# Anderson's bound from overlapping clusters, with boundary terms: 6 electrons in 4 orbitals of [CH₃CH₂···H···OCH₃]⁻ with H1 1.49 Å from C2 and 1.08 Å from O

The reacting complex [CH₃CH₂···H···OCH₃]⁻, with H1 1.49 Å from C2 and 1.08 Å from O, in a straight line. We keep 6 electrons in 4 atom-centred combinations of RHF/6-31G orbitals, and freeze the other 30. They are 1 = s(H1), 2 = sp(O→H1), 3 = p(O), 4 = sp(C2→H1). Only the Coulomb integrals (pp|qq) and the larger exchange integrals (pq|pq) are kept, and the mean field of the others is included in h.

H = Σ h_pq E_pq + ½ Σ (pq|rs) (E_pq E_rs − δ_qr E_ps), where E_pq = a†_p↑ a_q↑ + a†_p↓ a_q↓. It is defined by these rounded integrals, in units of 10 millihartree, with h_pq = h_qp and (pq|rs) = (qp|rs) = (rs|pq). Any others are zero.
h11 = −226, h22 = −334, h33 = −278, h44 = −169, h12 = −43, h14 = −28, h24 = 6
(11|11) = 85, (11|22) = 54, (11|33) = 41, (11|44) = 42, (22|22) = 102, (22|33) = 75, (22|44) = 26, (33|33) = 74, (33|44) = 23, (44|44) = 66
(23|23) = 8

Proved bounds are rounded outwards, and the gaps between them come from the printed numbers. Means, estimates and other approximate numbers below are rounded one at a time, so a list of them can miss its exact total in the last digit, and one that shows as zero may just be small. The bounds and gains that are used to compare choices come from unrounded coefficients, so a proof with rounded ones can differ from them. Choices that are combined are tuned again together, so their gains do not simply add.

The aim is to bound the lowest energy E of 6 electrons from below. If H is a sum of terms H_c on small clusters, and each has the lowest level e_c, then every H_c − e_c is a sum of squares, and E ≥ Σ e_c. Let z1 = E_11 − 1 be the excess of electrons in orbital 1, S1 its spin, T12 = E_12 + E_21 a hop and P12 = (E_12² + E_21²)/2 a pair hop, and so on.

## A trial state

For an upper bound use a Gutzwiller state ψ. Start from the determinant with these molecular orbitals, given as unnormalized combinations of orbitals 1 to 4:
two electrons in each of (2, 5, 0, 0), (0, 0, 1, 0) and (2, 0, 0, 5)
Expand it in occupations of the original orbitals, and multiply each term by g_p for every doubly occupied p, with g = (1, 0.7, 1, 0.7).
Summing exactly over its determinants gives ⟨z⟩ ≈ (−0.26, 0.63, 1.00, 0.63) and E ≤ −920.49.

## Making H short-ranged

Choose a few clusters so that every hop and exchange integral lies in one, preferring those whose couplings are strong and share an orbital: A = {1, 2, 3} and B = {1, 2, 4}. We allow at most four clusters of three orbitals, and stop sooner if an extra one would add little in that respect.
In terms of the z, H has the constant −750, the linear terms −46.5 z1 − 132 z2 − 106 z3 − 45 z4, and the repulsion ½ Σ J_pq z_p z_q, with J_pq = (pp|qq) − ½ (pq|pq) for p ≠ q and J_pp = (pp|pp). An exchange integral also contributes (pq|pq)(P_pq − 2 S_p·S_q). The repulsion reaches beyond the clusters, so split it into a part that fits inside them and a long-ranged part W(z) that is a sum of squares when the charges add up to zero. The more is kept inside, the less is lost with W. Tuned numerically for clusters that share each term equally, and rounded, the part inside is
8.5 z1² + 4.7 z2² − 21.8 z3² + 16.4 z4² − 21.4 z1 z2 + 0.7 z1 z3 − 8.5 z1 z4 − 8.7 z2 z3 − 32 z2 z4
Exact elimination shows that the rest, W, is nonnegative for charges that add up to zero. So W(z − m) ≥ 0 for m = (−0.2, 0.6, 1, 0.6), which is near ⟨z⟩ and has the same sum as z. Dropping that square leaves W(z) − W(z − m), which has at most a constant and terms that are linear in z. Since Σ z = 2, we can also take a tuned chemical potential μ = 67.7 from every linear term and put it in the constant, which matters because the number of electrons in a cluster is not fixed. Then
H ≥ −756.736 − 11.96 z1 − 44.72 z2 − 2.54 z3 − 45.08 z4 + 8.5 z1² + 4.7 z2² − 21.8 z3² + 16.4 z4² − 21.4 z1 z2 + 0.7 z1 z3 − 8.5 z1 z4 − 8.7 z2 z3 − 32 z2 z4 − 43 T12 − 28 T14 − 16 S2·S3 + 8 P23 + 6 T24

## Equal shares

Divide each term about equally among the clusters that contain it:
HA = −6 z1 − 22.4 z2 − 2.54 z3 + 4.3 z1² + 2.4 z2² − 21.8 z3² − 10.7 z1 z2 − 21.5 T12 + 0.7 z1 z3 − 8.7 z2 z3 − 16 S2·S3 + 8 P23
HB = −5.96 z1 − 22.32 z2 − 45.08 z4 + 4.2 z1² + 2.3 z2² + 16.4 z4² − 10.7 z1 z2 − 21.5 T12 − 8.5 z1 z4 − 28 T14 − 32 z2 z4 + 6 T24

| cluster | lowest level, rounded down, with its three best numbers of electrons |
| --- | --- |
| A | −64.73 with 4 (singlet); −64.77 with 5 (doublet); −64.74 with 6 (singlet) |
| B | −101.66 with 4 (singlet); −101.35 with 5 (doublet); −101.66 with 6 (singlet) |

So E ≥ −756.736 − 64.77 − 101.66 = −923.166.

## Where the clusters disagree

The bound can be low because we dropped a square, or because the separate ground states of the clusters fail to fit together into one state of all the electrons. To fit, they must at least agree about the orbitals that they share. We compare seven types of operator on those orbitals: charges, squared charges, products of charges, hops, spin couplings, pair hops and hops times charges, by which we mean (z_p + z_q) T_pq. Here are the means in those ground states, for up to three operators of each type, on which they differ most.

| operator | in each cluster | in ψ |
| --- | --- | --- |
| z1 | 0.23 in A, 1.00 in B | −0.26 |
| z2 | 0.77 in A, 1.00 in B | 0.63 |
| z1² | 0.23 in A, 1.00 in B | 0.50 |
| z2² | 0.77 in A, 1.00 in B | 0.67 |
| z1 z2 | 0.00 in A, 1.00 in B | −0.38 |
| T12 | 0.84 in A, 0.00 in B | 1.35 |
| (z1 + z2) T12 | 0.84 in A, 0.00 in B | 0.28 |

Adding x times an operator to one cluster and taking it from another leaves the sum unchanged. To first order it raises the bound by x times the difference of the means, so it should be added where its mean is larger. But that holds only until another level of a cluster becomes its lowest, which can be almost at once, as tuning μ tends to leave two levels nearly tied. So the means are only a guide. Even operators that aren't in H can be moved.

Here is the bound when some types of operator may be moved in the best way, with μ and the split of the repulsion tuned again each time (computed, not proved). With exactly equal shares it is about −923.08, and all the types together would give about −920.58. To find which of them matter, add them one at a time, best first. Stop at four, or once all the rest would gain less than 1 millihartree or 8% of the remaining gap to the upper bound. Besides rounding, two things can make a proof fall short of these bounds: its tuning favours small coefficients, and leaves W a safety margin.

Alone: charges, −920.59; squared charges, −921.77; products of charges, −921.90; hops, −921.36; spin couplings, −921.78; pair hops, −922.85; hops times charges, −923.08. Take the charges.

## A second bound

Tuned again for that choice, and rounded, the part inside is
1.6 z1² + 26.8 z2² + 31.1 z4² − 11 z1 z2 − 21 z1 z3 − 0.7 z1 z4 + 25.4 z2 z3
Exact elimination shows that the new W is also nonnegative for charges that add up to zero. With the same m, and μ = 70.6,
H ≥ −682.028 − 6.84 z1 − 125.36 z2 − 73.84 z3 − 83.26 z4 + 1.6 z1² + 26.8 z2² + 31.1 z4² − 11 z1 z2 − 21 z1 z3 − 0.7 z1 z4 + 25.4 z2 z3 − 43 T12 − 28 T14 − 16 S2·S3 + 8 P23 + 6 T24

Letting the charges move, and rounding, gives
HA = 13.9 z1 − 72.5 z2 − 73.84 z3 + 0.8 z1² + 13.4 z2² − 5.5 z1 z2 − 21.5 T12 − 21 z1 z3 + 25.4 z2 z3 − 16 S2·S3 + 8 P23
HB = −20.74 z1 − 52.86 z2 − 83.26 z4 + 0.8 z1² + 13.4 z2² + 31.1 z4² − 5.5 z1 z2 − 21.5 T12 − 0.7 z1 z4 − 28 T14 + 6 T24

| cluster | lowest level, rounded down, with its three best numbers of electrons |
| --- | --- |
| A | −119.35 with 4 (singlet); −119.34 with 5 (doublet); −119.34 with 6 (singlet) |
| B | −119.28 with 4 (singlet); −119.26 with 5 (doublet); −117.76 with 6 (singlet) |

So E ≥ −682.028 − 119.35 − 119.28 = −920.658.

The lower bound is at most 0.17 below the upper bound. Evaluating each nonnegative part in ψ shows where that slack lies.

| part | slack |
| --- | --- |
| the dropped square W(z − m) | 0.05 |
| cluster A, above its lowest level | 0.03 |
| cluster B, above its lowest level | 0.08 |
| rounding of the total and of the rows above | 0.01 |

## Result

So, rounding outwards, −920.66 ≤ E ≤ −920.49 is proved for this Hamiltonian. The window is 0.17 wide (about 1.7 millihartree). Diagonalizing in floating point gives E ≈ −920.58, which isn't part of the proof.

# The same method for 7 electrons in 6 orbitals of H₃C···H···CN with H1 1.09 Å from C2 and 2.35 Å from C6

The reacting complex H₃C···H···CN, with H1 1.09 Å from C2 and 2.35 Å from C6, in a straight line. Bond lengths in Å: C6–N 1.14. We keep 7 electrons in 6 atom-centred combinations of ROHF/cc-pVDZ orbitals of the doublet, and freeze the other 16. They are 1 = s(H1), 2 = sp(C2→H1), 3 = sp(N), 4 = p(C6), 5 = p(N), 6 = sp(C6). Only the Coulomb integrals (pp|qq) and the larger exchange integrals (pq|pq) are kept, and the mean field of the others is included in h. Off-diagonal elements of h that are smaller than 40 millihartree are dropped.

H = Σ h_pq E_pq + ½ Σ (pq|rs) (E_pq E_rs − δ_qr E_ps), where E_pq = a†_p↑ a_q↑ + a†_p↓ a_q↓. It is defined by these rounded integrals, in units of 10 millihartree, with h_pq = h_qp and (pq|rs) = (qp|rs) = (rs|pq). Any others are zero.
h11 = −183, h22 = −165, h33 = −293, h44 = −238, h55 = −276, h66 = −261, h12 = −40, h16 = −8, h36 = 7, h45 = −20
(11|11) = 82, (11|22) = 50, (11|33) = 14, (11|44) = 23, (11|55) = 16, (11|66) = 28, (22|22) = 78, (22|33) = 11, (22|44) = 16, (22|55) = 12, (22|66) = 19, (33|33) = 78, (33|44) = 32, (33|55) = 67, (33|66) = 29, (44|44) = 63, (44|55) = 39, (44|66) = 57, (55|55) = 75, (55|66) = 34, (66|66) = 68
(35|35) = 10, (46|46) = 7

The aim is to bound the lowest energy E of 7 electrons from below.

## A trial state

For an upper bound use a Gutzwiller state ψ. Start from the determinant with these molecular orbitals, given as unnormalized combinations of orbitals 1 to 6:
two electrons in each of (40, 50, 1, 0, 0, 9), (0, 1, 50, 0, 0, −13) and (0, 0, 0, 23, 25, 0)
one up electron in (−2, −8, 13, 0, 0, 50)
Expand it in occupations of the original orbitals, and multiply each term by g_p for every doubly occupied p, with g = (0.95, 0.75, 1, 0.7, 0.7, 0.7).
Summing exactly over its determinants gives ⟨z⟩ ≈ (−0.10, 0.09, 0.97, −0.05, 0.05, 0.04) and E ≤ −1141.33.

## Making H short-ranged

Choose a few clusters so that every hop and exchange integral lies in one, preferring those whose couplings are strong and share an orbital: A = {1, 2, 6}, B = {3, 4, 5}, C = {3, 5, 6} and D = {4, 5, 6}. We allow at most four clusters of three orbitals, and stop sooner if an extra one would add little in that respect.
In terms of the z, H has the constant −977.5, the linear terms −11 z1 − 18 z2 − 106 z3 − 43 z4 − 75.5 z5 − 63.5 z6, and the repulsion ½ Σ J_pq z_p z_q, with J_pq = (pp|qq) − ½ (pq|pq) for p ≠ q and J_pp = (pp|pp). An exchange integral also contributes (pq|pq)(P_pq − 2 S_p·S_q). The repulsion reaches beyond the clusters, so split it into a part that fits inside them and a long-ranged part W(z) that is a sum of squares when the charges add up to zero. Tuned numerically for clusters that share each term equally, and rounded, the part inside is
44.4 z1² + 50.5 z2² + 7.6 z3² − 6.3 z4² + 8.2 z5² + 15 z6² + 65.8 z1 z2 + 17.7 z1 z6 + 15 z2 z6 − 8.6 z3 z4 + 11.3 z3 z5 − 6.2 z3 z6 − 22.2 z4 z5 − 0.9 z4 z6 − 12.4 z5 z6
Exact elimination shows that the rest, W, is nonnegative for charges that add up to zero. So W(z − m) ≥ 0 for m = (−0.1, 0.1, 1, −0.1, 0.1, 0), which is near ⟨z⟩ and has the same sum as z. Dropping that square leaves W(z) − W(z − m), which has at most a constant and terms that are linear in z. Since Σ z = 1, we can also take a tuned chemical potential μ = −20.1 from every linear term and put it in the constant, which matters because the number of electrons in a cluster is not fixed. Then
H ≥ −1029.808 + 21.5 z1 + 11.98 z2 − 22.39 z3 + 15.56 z4 − 5.36 z5 − 9.63 z6 + 44.4 z1² + 50.5 z2² + 7.6 z3² − 6.3 z4² + 8.2 z5² + 15 z6² + 65.8 z1 z2 + 17.7 z1 z6 + 15 z2 z6 − 8.6 z3 z4 + 11.3 z3 z5 − 6.2 z3 z6 − 22.2 z4 z5 − 0.9 z4 z6 − 12.4 z5 z6 − 40 T12 − 8 T16 − 20 S3·S5 + 10 P35 + 7 T36 − 20 T45 − 14 S4·S6 + 7 P46

## Equal shares

Divide each term about equally among the clusters that contain it:
HA = 21.5 z1 + 11.98 z2 − 3.2 z6 + 44.4 z1² + 50.5 z2² + 5 z6² + 65.8 z1 z2 − 40 T12 + 17.7 z1 z6 − 8 T16 + 15 z2 z6
HB = −11.2 z3 + 7.8 z4 − 1.8 z5 + 3.8 z3² − 3.1 z4² + 2.7 z5² − 8.6 z3 z4 + 5.7 z3 z5 − 10 S3·S5 + 5 P35 − 11.1 z4 z5 − 10 T45
HC = −11.19 z3 − 1.8 z5 − 3.2 z6 + 3.8 z3² + 2.7 z5² + 5 z6² + 5.6 z3 z5 − 10 S3·S5 + 5 P35 − 6.2 z3 z6 + 7 T36 − 6.2 z5 z6
HD = 7.76 z4 − 1.76 z5 − 3.23 z6 − 3.2 z4² + 2.8 z5² + 5 z6² − 11.1 z4 z5 − 10 T45 − 0.9 z4 z6 − 14 S4·S6 + 7 P46 − 6.2 z5 z6

| cluster | lowest level, rounded down, with its three best numbers of electrons |
| --- | --- |
| A | −59.99 with 2 (singlet); −68.28 with 3 (doublet); −66.39 with 4 (singlet) |
| B | −23.29 with 2 (singlet); −19.61 with 3 (doublet); −23.26 with 4 (singlet) |
| C | −11.75 with 3 (doublet); −11.81 with 4 (triplet); −11.79 with 5 (doublet) |
| D | −17.5 with 1 (doublet); −17.51 with 3 (doublet); −17.58 with 4 (singlet) |

So E ≥ −1029.808 − 68.28 − 23.29 − 11.81 − 17.58 = −1150.768.

## Where the clusters disagree

The bound can be low because we dropped a square, or because the separate ground states of the clusters fail to fit together into one state of all the electrons. Here are the means in those ground states, for up to three operators of each type, on which they differ most.

| operator | in each cluster | in ψ |
| --- | --- | --- |
| z4 | −0.99 in B, −0.41 in D | −0.05 |
| z5 | −0.87 in B, 0.00 in C, 0.47 in D | 0.05 |
| z6 | 0.01 in A, 0.28 in C, 0.94 in D | 0.04 |
| z4² | 0.99 in B, 0.56 in D | 0.33 |
| z5² | 0.99 in B, 0.00 in C, 0.56 in D | 0.33 |
| z6² | 0.02 in A, 0.28 in C, 1.00 in D | 0.05 |
| z3 z5 | −0.99 in B, 0.00 in C | 0.05 |
| S3·S5 | 0.00 in B, 0.07 in C | 0.00 |
| P35 | −0.48 in B, 0.00 in C | 0.00 |
| z4 z5 | 0.87 in B, −0.50 in D | −0.33 |
| T45 | 0.07 in B, 1.70 in D | 1.88 |
| S4·S5 | −0.01 in B, −0.33 in D | −0.50 |
| P45 | 0.01 in B, 0.29 in D | 0.33 |
| z5 z6 | 0.00 in C, 0.41 in D | 0.00 |
| S5·S6 | 0.18 in C, 0.00 in D | 0.00 |
| P56 | 0.00 in C, −0.07 in D | 0.00 |

Here is the bound when some types of operator may be moved in the best way, with μ and the split of the repulsion tuned again each time (computed, not proved). With exactly equal shares it is about −1150.58, and all the types together would give about −1143.78.

Alone: charges, −1145.36; squared charges, −1147.83; products of charges, −1149.37; hops, −1150.42; spin couplings, −1150.09; pair hops, −1150.17; hops times charges, −1150.58. Take the charges.

Adding next: squared charges, −1144.28; products of charges, −1145.08; hops, −1145.25; spin couplings, −1145.15; pair hops, −1145.16; hops times charges, −1145.36. Take the squared charges.

Adding next: products of charges, −1144.28; hops, −1144.17; spin couplings, −1143.79; pair hops, −1144.28; hops times charges, −1144.28. Take the spin couplings.

## A second bound

Tuned again for that choice, and rounded, the part inside is
39.4 z1² + 41.2 z2² + 25.5 z3² + 7.8 z4² + 21 z5² + 12 z6² + 52 z1 z2 + 4.8 z1 z6 − 1.4 z3 z4 + 33.1 z3 z5 − 6 z3 z6 + 0.6 z4 z5 + 10.4 z4 z6 − 3.3 z5 z6
Exact elimination shows that the new W is also nonnegative for charges that add up to zero. With the same m, and μ = −24.3,
H ≥ −1014.612 + 26.08 z1 + 16.66 z2 − 55.45 z3 + 13.1 z4 − 23.24 z5 − 5.2 z6 + 39.4 z1² + 41.2 z2² + 25.5 z3² + 7.8 z4² + 21 z5² + 12 z6² + 52 z1 z2 + 4.8 z1 z6 − 1.4 z3 z4 + 33.1 z3 z5 − 6 z3 z6 + 0.6 z4 z5 + 10.4 z4 z6 − 3.3 z5 z6 − 40 T12 − 8 T16 − 20 S3·S5 + 10 P35 + 7 T36 − 20 T45 − 14 S4·S6 + 7 P46

Letting the charges, squared charges and spin couplings move, and rounding, gives
HA = 26.08 z1 + 16.66 z2 − 6.1 z6 + 39.4 z1² + 41.2 z2² + 6.3 z6² + 52 z1 z2 − 40 T12 + 4.8 z1 z6 − 8 T16
HB = −17.2 z3 + 7.7 z4 − 11.7 z5 + 12.8 z3² + 12 z4² + 13.2 z5² − 1.4 z3 z4 + 16.6 z3 z5 − 2 S3·S5 + 5 P35 + 0.3 z4 z5 − 10 T45 − 14.2 S4·S5
HC = −38.25 z3 − 15.7 z5 + 2.6 z6 + 12.7 z3² + 0.8 z5² + 1.8 z6² + 16.5 z3 z5 − 18 S3·S5 + 5 P35 − 6 z3 z6 + 7 T36 − 1.6 z5 z6 + 0.7 S5·S6
HD = 5.4 z4 + 4.16 z5 − 1.7 z6 − 4.2 z4² + 7 z5² + 3.9 z6² + 0.3 z4 z5 − 10 T45 + 14.2 S4·S5 + 10.4 z4 z6 − 14 S4·S6 + 7 P46 − 1.7 z5 z6 − 0.7 S5·S6

| cluster | lowest level, rounded down, with its three best numbers of electrons |
| --- | --- |
| A | −56.45 with 2 (singlet); −68.39 with 3 (doublet); −68.45 with 4 (singlet) |
| B | −0.19 with 2 (triplet); −8.06 with 3 (doublet); −7.97 with 4 (singlet) |
| C | −27.19 with 4 (triplet); −27.2 with 5 (doublet); −27.15 with 6 (singlet) |
| D | −22.94 with 2 (singlet); −25.75 with 3 (doublet); −25.75 with 4 (singlet) |

So E ≥ −1014.612 − 68.45 − 8.06 − 27.2 − 25.75 = −1144.072.

The lower bound is at most 2.75 below the upper bound.

| part | slack |
| --- | --- |
| the dropped square W(z − m) | 1.19 |
| cluster A, above its lowest level | 0.09 |
| cluster B, above its lowest level | 0.30 |
| cluster C, above its lowest level | 0.43 |
| cluster D, above its lowest level | 0.72 |
| rounding of the total and of the rows above | 0.02 |

## Result

So, rounding outwards, −1144.08 ≤ E ≤ −1141.33 is proved for this Hamiltonian. The window is 2.75 wide (about 28 millihartree). Diagonalizing in floating point gives E ≈ −1142.54, which isn't part of the proof.

# The same method for 7 electrons in 6 orbitals of H₃C···H···CN with H1 1.48 Å from C2 and 1.18 Å from C6

The reacting complex H₃C···H···CN, with H1 1.48 Å from C2 and 1.18 Å from C6, in a straight line. Bond lengths in Å: C6–N 1.14. We keep 7 electrons in 6 atom-centred combinations of ROHF/cc-pVDZ orbitals of the doublet, and freeze the other 16. They are 1 = s(H1), 2 = sp(C6→H1), 3 = sp(N), 4 = p(C6), 5 = p(N), 6 = sp(C2). Only the Coulomb integrals (pp|qq) and the larger exchange integrals (pq|pq) are kept, and the mean field of the others is included in h. Off-diagonal elements of h that are smaller than 40 millihartree are dropped.

H = Σ h_pq E_pq + ½ Σ (pq|rs) (E_pq E_rs − δ_qr E_ps), where E_pq = a†_p↑ a_q↑ + a†_p↓ a_q↓. It is defined by these rounded integrals, in units of 10 millihartree, with h_pq = h_qp and (pq|rs) = (qp|rs) = (rs|pq). Any others are zero.
h11 = −227, h22 = −286, h33 = −298, h44 = −263, h55 = −283, h66 = −170, h12 = −41, h16 = −28, h23 = 6, h26 = 7, h45 = −20
(11|11) = 89, (11|22) = 51, (11|33) = 20, (11|44) = 38, (11|55) = 22, (11|66) = 42, (22|22) = 81, (22|33) = 28, (22|44) = 62, (22|55) = 33, (22|66) = 25, (33|33) = 77, (33|44) = 32, (33|55) = 66, (33|66) = 14, (44|44) = 63, (44|55) = 38, (44|66) = 21, (55|55) = 75, (55|66) = 15, (66|66) = 65
(24|24) = 8, (35|35) = 9

The aim is to bound the lowest energy E of 7 electrons from below.

## A trial state

For an upper bound use a Gutzwiller state ψ. Start from the determinant with these molecular orbitals, given as unnormalized combinations of orbitals 1 to 6:
two electrons in each of (18, 25, 0, 0, 0, 10), (1, −1, 50, 0, 0, 2) and (0, 0, 0, 23, 25, 0)
one up electron in (8, −25, −3, 0, 0, 50)
Expand it in occupations of the original orbitals, and multiply each term by g_p for every doubly occupied p, with g = (1, 0.7, 0.65, 0.7, 0.7, 0.6).
Summing exactly over its determinants gives ⟨z⟩ ≈ (−0.17, 0.23, 1.00, −0.05, 0.05, −0.06) and E ≤ −1204.69.

## Making H short-ranged

Choose a few clusters so that every hop and exchange integral lies in one, preferring those whose couplings are strong and share an orbital: A = {1, 2, 3}, B = {1, 2, 4}, C = {1, 2, 6} and D = {3, 4, 5}. We allow at most four clusters of three orbitals, and stop sooner if an extra one would add little in that respect.
In terms of the z, H has the constant −1028.5, the linear terms −9.5 z1 − 50.5 z2 − 104 z3 − 44.5 z4 − 76 z5 − 20.5 z6, and the repulsion ½ Σ J_pq z_p z_q, with J_pq = (pp|qq) − ½ (pq|pq) for p ≠ q and J_pp = (pp|pp). An exchange integral also contributes (pq|pq)(P_pq − 2 S_p·S_q). The repulsion reaches beyond the clusters, so split it into a part that fits inside them and a long-ranged part W(z) that is a sum of squares when the charges add up to zero. Tuned numerically for clusters that share each term equally, and rounded, the part inside is
24.7 z1² + 17.4 z2² + 35 z3² + 9.2 z4² + 24.7 z5² + 21.2 z6² + 10.6 z1 z2 − 2.1 z1 z3 + 10.3 z1 z4 + 11.1 z1 z6 + 1.7 z2 z3 + 17.6 z2 z4 − 7.6 z2 z6 + 13.6 z3 z4 + 50 z3 z5 + 3.2 z4 z5
Exact elimination shows that the rest, W, is nonnegative for charges that add up to zero. So W(z − m) ≥ 0 for m = (−0.2, 0.2, 1, 0, 0.1, −0.1), which is near ⟨z⟩ and has the same sum as z. Dropping that square leaves W(z) − W(z − m), which has at most a constant and terms that are linear in z. Since Σ z = 1, we can also take a tuned chemical potential μ = −19.6 from every linear term and put it in the constant, which matters because the number of electrons in a cluster is not fixed. Then
H ≥ −1052.567 + 31.47 z1 − 3.4 z2 − 76.81 z3 − 2.58 z4 − 41.64 z5 + 12.68 z6 + 24.7 z1² + 17.4 z2² + 35 z3² + 9.2 z4² + 24.7 z5² + 21.2 z6² + 10.6 z1 z2 − 2.1 z1 z3 + 10.3 z1 z4 + 11.1 z1 z6 + 1.7 z2 z3 + 17.6 z2 z4 − 7.6 z2 z6 + 13.6 z3 z4 + 50 z3 z5 + 3.2 z4 z5 − 41 T12 − 28 T16 + 6 T23 − 16 S2·S4 + 8 P24 + 7 T26 − 18 S3·S5 + 9 P35 − 20 T45

## Equal shares

Divide each term about equally among the clusters that contain it:
HA = 10.5 z1 − 1.1 z2 − 38.4 z3 + 8.2 z1² + 5.8 z2² + 17.5 z3² + 3.5 z1 z2 − 13.7 T12 − 2.1 z1 z3 + 1.7 z2 z3 + 6 T23
HB = 10.5 z1 − 1.1 z2 − 1.3 z4 + 8.2 z1² + 5.8 z2² + 4.6 z4² + 3.5 z1 z2 − 13.7 T12 + 10.3 z1 z4 + 17.6 z2 z4 − 16 S2·S4 + 8 P24
HC = 10.47 z1 − 1.2 z2 + 12.68 z6 + 8.3 z1² + 5.8 z2² + 21.2 z6² + 3.6 z1 z2 − 13.6 T12 + 11.1 z1 z6 − 28 T16 − 7.6 z2 z6 + 7 T26
HD = −38.41 z3 − 1.28 z4 − 41.64 z5 + 17.5 z3² + 4.6 z4² + 24.7 z5² + 13.6 z3 z4 + 50 z3 z5 − 18 S3·S5 + 9 P35 + 3.2 z4 z5 − 20 T45

| cluster | lowest level, rounded down, with its three best numbers of electrons |
| --- | --- |
| A | −35.29 with 3 (doublet); −45.01 with 4 (singlet); −24.26 with 5 (doublet) |
| B | −25.1 with 2 (singlet); −25.07 with 3 (doublet); −20 with 4 (singlet) |
| C | −45.75 with 2 (singlet); −52.64 with 3 (doublet); −52.67 with 4 (singlet) |
| D | −40.77 with 3 (doublet); −50.42 with 4 (singlet); −17.49 with 5 (doublet) |

So E ≥ −1052.567 − 45.01 − 25.1 − 52.67 − 50.42 = −1225.767.

## Where the clusters disagree

The bound can be low because we dropped a square, or because the separate ground states of the clusters fail to fit together into one state of all the electrons. Here are the means in those ground states, for up to three operators of each type, on which they differ most.

| operator | in each cluster | in ψ |
| --- | --- | --- |
| z1 | −0.16 in A, −0.71 in B, −0.02 in C | −0.17 |
| z2 | 0.18 in A, 0.03 in B, 0.83 in C | 0.23 |
| z4 | −0.32 in B, −0.02 in D | −0.05 |
| z1² | 0.43 in A, 0.76 in B, 0.45 in C | 0.46 |
| z2² | 0.43 in A, 0.76 in B, 0.84 in C | 0.43 |
| z4² | 1.00 in B, 0.36 in D | 0.33 |
| z1 z2 | −0.42 in A, −0.08 in B, −0.11 in C | −0.37 |
| T12 | 1.92 in A, 1.09 in B, 0.83 in C | 1.72 |
| S1·S2 | −0.42 in A, −0.18 in B, −0.06 in C | −0.34 |
| P12 | 0.39 in A, 0.20 in B, 0.06 in C | 0.31 |
| (z1 + z2) T12 | 0.02 in A, 0.00 in B, 0.41 in C | 0.07 |

Here is the bound when some types of operator may be moved in the best way, with μ and the split of the repulsion tuned again each time (computed, not proved). With exactly equal shares it is about −1225.57, and all the types together would give about −1209.56.

Alone: charges, −1221.58; squared charges, −1224.54; products of charges, −1221.30; hops, −1216.78; spin couplings, −1220.28; pair hops, −1222.05; hops times charges, −1225.12. Take the hops.

Adding next: charges, −1214.33; squared charges, −1214.72; products of charges, −1216.70; spin couplings, −1215.64; pair hops, −1215.84; hops times charges, −1216.17. Take the charges.

Adding next: squared charges, −1210.16; products of charges, −1213.33; spin couplings, −1212.93; pair hops, −1213.52; hops times charges, −1214.30. Take the squared charges.

Adding next: products of charges, −1209.75; spin couplings, −1209.96; pair hops, −1210.02; hops times charges, −1210.11. Take the products of charges.

## A second bound

Tuned again for that choice, and rounded, the part inside is
36 z1² + 21 z2² + 26 z3² + 12 z4² + 24 z5² + 31 z6² + 23 z1 z2 − z1 z3 + 10 z1 z4 + 32 z1 z6 − 4 z2 z3 + 19 z2 z4 + 4 z2 z6 + 35.5 z3 z5 + 5 z4 z5
Exact elimination shows that the new W is also nonnegative for charges that add up to zero. With the same m, and μ = −6.6,
H ≥ −1051 + 21.5 z1 − 8.5 z2 − 69 z3 − 2.5 z4 − 40 z5 + 3.5 z6 + 36 z1² + 21 z2² + 26 z3² + 12 z4² + 24 z5² + 31 z6² + 23 z1 z2 − z1 z3 + 10 z1 z4 + 32 z1 z6 − 4 z2 z3 + 19 z2 z4 + 4 z2 z6 + 35.5 z3 z5 + 5 z4 z5 − 41 T12 − 28 T16 + 6 T23 − 16 S2·S4 + 8 P24 + 7 T26 − 18 S3·S5 + 9 P35 − 20 T45

Letting the hops, charges, squared charges and products of charges move, and rounding, gives
HA = z1 + 2.9 z2 − 28.3 z3 + 0.1 z2² − 5 z3² − z1 z3 − 4 z2 z3 + 6 T23
HB = −1.2 z1 − 8.1 z2 − 2.3 z4 + 0.5 z1² + 21.8 z2² + 1.3 z4² + 14.2 z1 z2 − 8.2 T12 + 10 z1 z4 + 19 z2 z4 − 16 S2·S4 + 8 P24
HC = 21.7 z1 − 3.3 z2 + 3.5 z6 + 35.5 z1² − 0.9 z2² + 31 z6² + 8.8 z1 z2 − 32.8 T12 + 32 z1 z6 − 28 T16 + 4 z2 z6 + 7 T26
HD = −40.7 z3 − 0.2 z4 − 40 z5 + 31 z3² + 10.7 z4² + 24 z5² + 35.5 z3 z5 − 18 S3·S5 + 9 P35 + 5 z4 z5 − 20 T45

| cluster | lowest level, rounded down, with its three best numbers of electrons |
| --- | --- |
| A | −34.34 with 2 (singlet); −34.3 with 4 (singlet); −34.3 with 6 (singlet) |
| B | −15 with 2 (singlet); −15.03 with 3 (doublet); −14.93 with 4 (singlet) |
| C | −55.53 with 2 (singlet); −71.8 with 3 (doublet); −71.76 with 4 (singlet) |
| D | −37.73 with 3 (doublet); −37.78 with 4 (singlet); −15.2 with 5 (doublet) |

So E ≥ −1051 − 34.34 − 15.03 − 71.8 − 37.78 = −1209.95.

The lower bound is at most 5.26 below the upper bound.

| part | slack |
| --- | --- |
| the dropped square W(z − m) | 0.00 |
| cluster A, above its lowest level | 0.45 |
| cluster B, above its lowest level | 4.04 |
| cluster C, above its lowest level | 0.59 |
| cluster D, above its lowest level | 0.18 |

## Result

So −1209.95 ≤ E ≤ −1204.69 is proved for this Hamiltonian. The window is 5.26 wide (about 53 millihartree). Diagonalizing in floating point gives E ≈ −1205.28, which isn't part of the proof.

# The same method for 7 electrons in 6 orbitals of H₃C···H···CN with H1 2.37 Å from C2 and 1.07 Å from C6

The reacting complex H₃C···H···CN, with H1 2.37 Å from C2 and 1.07 Å from C6, in a straight line. Bond lengths in Å: C6–N 1.14. We keep 7 electrons in 6 atom-centred combinations of ROHF/cc-pVDZ orbitals of the doublet, and freeze the other 16. They are 1 = s(H1), 2 = sp(C6→H1), 3 = sp(N), 4 = p(C6), 5 = p(N), 6 = sp(C2). Only the Coulomb integrals (pp|qq) and the larger exchange integrals (pq|pq) are kept, and the mean field of the others is included in h.

H = Σ h_pq E_pq + ½ Σ (pq|rs) (E_pq E_rs − δ_qr E_ps), where E_pq = a†_p↑ a_q↑ + a†_p↓ a_q↓. It is defined by these rounded integrals, in units of 10 millihartree, with h_pq = h_qp and (pq|rs) = (qp|rs) = (rs|pq). Any others are zero.
h11 = −218, h22 = −284, h33 = −297, h44 = −261, h55 = −282, h66 = −142, h12 = −44, h13 = −4, h16 = −10, h23 = 6, h26 = 5, h45 = −20
(11|11) = 83, (11|22) = 52, (11|33) = 20, (11|44) = 38, (11|55) = 22, (11|66) = 28, (22|22) = 85, (22|33) = 29, (22|44) = 63, (22|55) = 33, (22|66) = 19, (33|33) = 77, (33|44) = 32, (33|55) = 66, (33|66) = 11, (44|44) = 63, (44|55) = 38, (44|66) = 17, (55|55) = 75, (55|66) = 12, (66|66) = 59
(24|24) = 8, (35|35) = 9

The aim is to bound the lowest energy E of 7 electrons from below.

## A trial state

For an upper bound use a Gutzwiller state ψ. Start from the determinant with these molecular orbitals, given as unnormalized combinations of orbitals 1 to 6:
two electrons in each of (15, 20, 0, 0, 0, 1), (1, −1, 20, 0, 0, 0) and (0, 0, 0, 9, 10, 0)
one up electron in (2, −2, −1, 0, 0, 20)
Expand it in occupations of the original orbitals, and multiply each term by g_p for every doubly occupied p, with g = (0.85, 0.8, 0.9, 0.7, 0.7, 0.7).
Summing exactly over its determinants gives ⟨z⟩ ≈ (−0.20, 0.22, 0.99, −0.07, 0.07, −0.02) and E ≤ −1184.52.

## Making H short-ranged

Choose a few clusters so that every hop and exchange integral lies in one, preferring those whose couplings are strong and share an orbital: A = {1, 2, 3}, B = {1, 2, 4}, C = {1, 2, 6} and D = {3, 4, 5}. We allow at most four clusters of three orbitals, and stop sooner if an extra one would add little in that respect.
In terms of the z, H has the constant −1012.5, the linear terms −16.5 z1 − 49.5 z2 − 105 z3 − 45.5 z4 − 78 z5 − 25.5 z6, and the repulsion ½ Σ J_pq z_p z_q, with J_pq = (pp|qq) − ½ (pq|pq) for p ≠ q and J_pp = (pp|pp). An exchange integral also contributes (pq|pq)(P_pq − 2 S_p·S_q). The repulsion reaches beyond the clusters, so split it into a part that fits inside them and a long-ranged part W(z) that is a sum of squares when the charges add up to zero. Tuned numerically for clusters that share each term equally, and rounded, the part inside is
33.5 z1² + 25.1 z2² + 23.2 z3² + 2.3 z4² + 15.3 z5² + 31.7 z6² + 26.8 z1 z2 − 2.3 z1 z3 + 9.7 z1 z4 + 23.5 z1 z6 − 3.2 z2 z3 + 19.5 z2 z4 + 5.4 z2 z6 − 8.3 z3 z4 + 27.7 z3 z5 − 13 z4 z5
Exact elimination shows that the rest, W, is nonnegative for charges that add up to zero. So W(z − m) ≥ 0 for m = (−0.2, 0.2, 1, −0.1, 0.1, 0), which is near ⟨z⟩ and has the same sum as z. Dropping that square leaves W(z) − W(z − m), which has at most a constant and terms that are linear in z. Since Σ z = 1, we can also take a tuned chemical potential μ = 0.2 from every linear term and put it in the constant, which matters because the number of electrons in a cluster is not fixed. Then
H ≥ −1028.938 + 6.81 z1 − 16.23 z2 − 73.27 z3 − 3.9 z4 − 42.86 z5 − 13.38 z6 + 33.5 z1² + 25.1 z2² + 23.2 z3² + 2.3 z4² + 15.3 z5² + 31.7 z6² + 26.8 z1 z2 − 2.3 z1 z3 + 9.7 z1 z4 + 23.5 z1 z6 − 3.2 z2 z3 + 19.5 z2 z4 + 5.4 z2 z6 − 8.3 z3 z4 + 27.7 z3 z5 − 13 z4 z5 − 44 T12 − 4 T13 − 10 T16 + 6 T23 − 16 S2·S4 + 8 P24 + 5 T26 − 18 S3·S5 + 9 P35 − 20 T45

## Equal shares

Divide each term about equally among the clusters that contain it:
HA = 2.3 z1 − 5.4 z2 − 36.6 z3 + 11.2 z1² + 8.4 z2² + 11.6 z3² + 8.9 z1 z2 − 14.7 T12 − 2.3 z1 z3 − 4 T13 − 3.2 z2 z3 + 6 T23
HB = 2.3 z1 − 5.4 z2 − 1.9 z4 + 11.2 z1² + 8.4 z2² + 1.1 z4² + 8.9 z1 z2 − 14.7 T12 + 9.7 z1 z4 + 19.5 z2 z4 − 16 S2·S4 + 8 P24
HC = 2.21 z1 − 5.43 z2 − 13.38 z6 + 11.1 z1² + 8.3 z2² + 31.7 z6² + 9 z1 z2 − 14.6 T12 + 23.5 z1 z6 − 10 T16 + 5.4 z2 z6 + 5 T26
HD = −36.67 z3 − 2 z4 − 42.86 z5 + 11.6 z3² + 1.2 z4² + 15.3 z5² − 8.3 z3 z4 + 27.7 z3 z5 − 18 S3·S5 + 9 P35 − 13 z4 z5 − 20 T45

| cluster | lowest level, rounded down, with its three best numbers of electrons |
| --- | --- |
| A | −30.04 with 3 (doublet); −52.52 with 4 (singlet); −36 with 5 (doublet) |
| B | −26.13 with 2 (singlet); −26.06 with 3 (doublet); −26 with 4 (singlet) |
| C | −7.42 with 2 (singlet); −28.06 with 3 (doublet); −28.08 with 4 (singlet) |
| D | −53.37 with 4 (singlet); −50.08 with 5 (doublet); −47.03 with 6 (singlet) |

So E ≥ −1028.938 − 52.52 − 26.13 − 28.08 − 53.37 = −1189.038.

## Where the clusters disagree

The bound can be low because we dropped a square, or because the separate ground states of the clusters fail to fit together into one state of all the electrons. Here are the means in those ground states, for up to three operators of each type, on which they differ most.

| operator | in each cluster | in ψ |
| --- | --- | --- |
| z1 | −0.16 in A, −0.45 in B, −0.14 in C | −0.20 |
| z2 | 0.21 in A, 0.37 in B, 0.63 in C | 0.22 |
| z4 | −0.92 in B, −0.04 in D | −0.07 |
| z1² | 0.44 in A, 0.57 in B, 0.48 in C | 0.44 |
| z2² | 0.45 in A, 0.57 in B, 0.67 in C | 0.44 |
| z4² | 1.00 in B, 0.34 in D | 0.33 |
| z1 z2 | −0.42 in A, −0.49 in B, −0.31 in C | −0.43 |
| T12 | 1.89 in A, 1.72 in B, 1.29 in C | 1.90 |
| S1·S2 | −0.40 in A, −0.33 in B, −0.15 in C | −0.41 |
| P12 | 0.38 in A, 0.33 in B, 0.16 in C | 0.37 |
| (z1 + z2) T12 | 0.04 in A, 0.00 in B, 0.40 in C | 0.02 |

Here is the bound when some types of operator may be moved in the best way, with μ and the split of the repulsion tuned again each time (computed, not proved). With exactly equal shares it is about −1188.86, and all the types together would give about −1186.86.

Alone: charges, −1188.35; squared charges, −1187.99; products of charges, −1188.75; hops, −1188.58; spin couplings, −1188.74; pair hops, −1188.77; hops times charges, −1188.78. Take the squared charges.

Adding next: charges, −1187.66; products of charges, −1187.62; hops, −1187.81; spin couplings, −1187.56; pair hops, −1187.96; hops times charges, −1187.84. Take the spin couplings.

Adding next: charges, −1187.33; products of charges, −1187.55; hops, −1187.50; pair hops, −1187.54; hops times charges, −1187.40. Take the charges.

Adding next: products of charges, −1187.20; hops, −1186.93; pair hops, −1187.11; hops times charges, −1187.27. Take the hops.

## A second bound

Tuned again for that choice, and rounded, the part inside is
22.8 z1² + 12.9 z2² + 23.4 z3² + 4.9 z4² + 14.9 z5² + 32.4 z6² + 3.8 z1 z2 − 6.5 z1 z3 + 10.4 z1 z4 + 14.9 z1 z6 − 8.5 z2 z3 + 20.4 z2 z4 − 5.1 z2 z6 − 7.3 z3 z4 + 26.8 z3 z5 − 11 z4 z5
Exact elimination shows that the new W is also nonnegative for charges that add up to zero. With the same m, and μ = −1,
H ≥ −1030.346 + 12.6 z1 − 9.36 z2 − 72.06 z3 − 3.42 z4 − 40.48 z5 − 11.8 z6 + 22.8 z1² + 12.9 z2² + 23.4 z3² + 4.9 z4² + 14.9 z5² + 32.4 z6² + 3.8 z1 z2 − 6.5 z1 z3 + 10.4 z1 z4 + 14.9 z1 z6 − 8.5 z2 z3 + 20.4 z2 z4 − 5.1 z2 z6 − 7.3 z3 z4 + 26.8 z3 z5 − 11 z4 z5 − 44 T12 − 4 T13 − 10 T16 + 6 T23 − 16 S2·S4 + 8 P24 + 5 T26 − 18 S3·S5 + 9 P35 − 20 T45

Letting the squared charges, spin couplings, charges and hops move, and rounding, gives
HA = 9.3 z1 + 9.8 z2 − 25.1 z3 + 1.3 z1² + 1.6 z2² − 14.5 z3² + 1.3 z1 z2 − 1.8 T12 − 6.5 z1 z3 − 4 T13 − 8.5 z2 z3 + 6 T23
HB = −4.3 z1 − 19 z2 − 1.7 z4 + 10.1 z1² + 21.6 z2² + 0.5 z4² + 1.3 z1 z2 − 28.3 T12 − 13.6 S1·S2 + 10.4 z1 z4 + 20.4 z2 z4 − 16 S2·S4 + 8 P24
HC = 7.6 z1 − 0.16 z2 − 11.8 z6 + 11.4 z1² − 10.3 z2² + 32.4 z6² + 1.2 z1 z2 − 13.9 T12 + 13.6 S1·S2 + 14.9 z1 z6 − 10 T16 − 5.1 z2 z6 + 5 T26
HD = −46.96 z3 − 1.72 z4 − 40.48 z5 + 37.9 z3² + 4.4 z4² + 14.9 z5² − 7.3 z3 z4 + 26.8 z3 z5 − 18 S3·S5 + 9 P35 − 11 z4 z5 − 20 T45

| cluster | lowest level, rounded down, with its three best numbers of electrons |
| --- | --- |
| A | −42.53 with 2 (singlet); −44.44 with 3 (doublet); −44.47 with 4 (singlet) |
| B | −39.08 with 2 (singlet); −39.13 with 3 (doublet); −39.12 with 4 (singlet) |
| C | −24.77 with 2 (singlet); −36.23 with 3 (doublet); −36.25 with 4 (singlet) |
| D | −36.95 with 3 (doublet); −36.97 with 4 (singlet); −33.9 with 5 (doublet) |

So E ≥ −1030.346 − 44.47 − 39.13 − 36.25 − 36.97 = −1187.166.

The lower bound is at most 2.65 below the upper bound.

| part | slack |
| --- | --- |
| the dropped square W(z − m) | 0.22 |
| cluster A, above its lowest level | 0.48 |
| cluster B, above its lowest level | 1.22 |
| cluster C, above its lowest level | 0.48 |
| cluster D, above its lowest level | 0.25 |

## Result

So, rounding outwards, −1187.17 ≤ E ≤ −1184.52 is proved for this Hamiltonian. The window is 2.65 wide (about 27 millihartree). Diagonalizing in floating point gives E ≈ −1185.02, which isn't part of the proof.